Overlapping pair projectors on an open chain of eight sites

Each site has d states, and Pᵢⱼ projects two sites on the pair state (i,j) = Σₖ|kk⟩/√d. Enclose the lowest eigenvalue E₀ of
  (a) H = −2P₁₂ − 2P₂₃ − 3P₃₄ − 3P₄₅ − 3P₅₆ − 2P₆₇ − 2P₇₈, with d = 3
  (b) H = −4P₁₂ − 2P₂₃ − P₃₄ − P₄₅ − P₅₆ − 2P₆₇ − 4P₇₈, with d = 3

Bounds, including intermediate ones, are rounded outwards (lower ones down, upper ones up). Percentages come from the rounded numbers as printed.

(a) Giving each term its own lowest eigenvalue, E₀ ≥ −17. Two projectors that share a site obey PP′P = P/d², so their ranges overlap by 1/d. Divide each bond's coupling into weights w for its two ends. Around one site, Σ wP is then at most the top eigenvalue of the Gram matrix with diagonal w and other entries √(ww′)/d. That matrix is diagonal plus rank one, so a number λ, no less than any w, is at least that eigenvalue if Σ w/(dλ − (d − 1)w) ≤ 1. Split −H into the left sides of
  2P₁₂ + (3/2)P₂₃ ≤ 2.38, as 2/3.14 + 1.5/4.14 ≤ 0.9993
  (1/2)P₂₃ + P₃₄ ≤ 1.1, as 0.5/2.3 + 1/1.3 ≤ 0.9867
  2P₃₄ + (3/2)P₄₅ ≤ 2.38, as 2/3.14 + 1.5/4.14 ≤ 0.9993
  (3/2)P₄₅ + 2P₅₆ ≤ 2.38, as 1.5/4.14 + 2/3.14 ≤ 0.9993
  P₅₆ + (1/2)P₆₇ ≤ 1.1, as 1/1.3 + 0.5/2.3 ≤ 0.9867
  (3/2)P₆₇ + 2P₇₈ ≤ 2.38, as 1.5/4.14 + 2/3.14 ≤ 0.9993
So E₀ ≥ −11.72.

For an upper bound, take 4a + b with a = (1,2)(3,4)(5,6)(7,8), b = (1,2)(3,6)(4,5)(7,8). Two such products, drawn together, form loops, and overlap by d^(loops − pairs). Pᵢⱼ multiplies that by 1 if i and j are an odd number of steps apart on a loop, by 1/d if an even number, and by 1/d² if on different loops. So
  ⟨a|H|a⟩ = −(10 + 7/9) = −97/9
  ⟨a|b⟩ = 1/3, ⟨a|H|b⟩ = −(1/3)(13 + 4/9) = −121/27
  ⟨b|H|b⟩ = −(7 + 10/9) = −73/9
and ⟨H⟩ = [16·(−97/9) + 8·(−121/27) − 73/9]/[16 + 8·(1/3) + 1] = −5843/531 ≤ −11.0037.

Hence −11.72 ≤ E₀ ≤ −11.0037, a gap of 7.9% of the trial energy's depth below the spectrum's mean (at −17/9). Numerically (uncertified) E₀ ≈ −11.2537, so the lower bound has 65% of the slack.

(b) Term by term, E₀ ≥ −15. Split −H into the left sides of
  4P₁₂ + 2P₂₃ ≤ 4.38, as 4/5.14 + 2/9.14 ≤ 0.9971
  P₃₄ + (1/2)P₄₅ ≤ 1.1, as 1/1.3 + 0.5/2.3 ≤ 0.9867
  (1/2)P₄₅ + P₅₆ ≤ 1.1, as 0.5/2.3 + 1/1.3 ≤ 0.9867
  2P₆₇ + 4P₇₈ ≤ 4.38, as 2/9.14 + 4/5.14 ≤ 0.9971
So E₀ ≥ −10.96.

For an upper bound, take 5a + b + c with a = (1,2)(3,4)(5,6)(7,8), b = (1,2)(3,4)(5,8)(6,7), c = (1,4)(2,3)(5,6)(7,8). So
  ⟨a|H|a⟩ = −(10 + 5/9) = −95/9
  ⟨a|b⟩ = 1/3, ⟨a|H|b⟩ = −(1/3)(12 + 3/9) = −37/9
  ⟨a|c⟩ = 1/3, ⟨a|H|c⟩ = −(1/3)(12 + 3/9) = −37/9
  ⟨b|H|b⟩ = −(7 + 8/9) = −71/9
  ⟨b|c⟩ = 1/9, ⟨b|H|c⟩ = −(1/9)(14 + 1/9) = −127/81
  ⟨c|H|c⟩ = −(7 + 8/9) = −71/9
and ⟨H⟩ = [25·(−95/9) + 10·(−37/9) + 10·(−37/9) − 71/9 + 2·(−127/81) − 71/9]/[25 + 10·(1/3) + 10·(1/3) + 1 + 2·(1/9) + 1] ≤ −10.7712.

Hence −10.96 ≤ E₀ ≤ −10.7712, a gap of 2.1% of the trial energy's depth below the spectrum's mean (at −5/3). Numerically E₀ ≈ −10.8591, so the lower bound has 53% of the slack.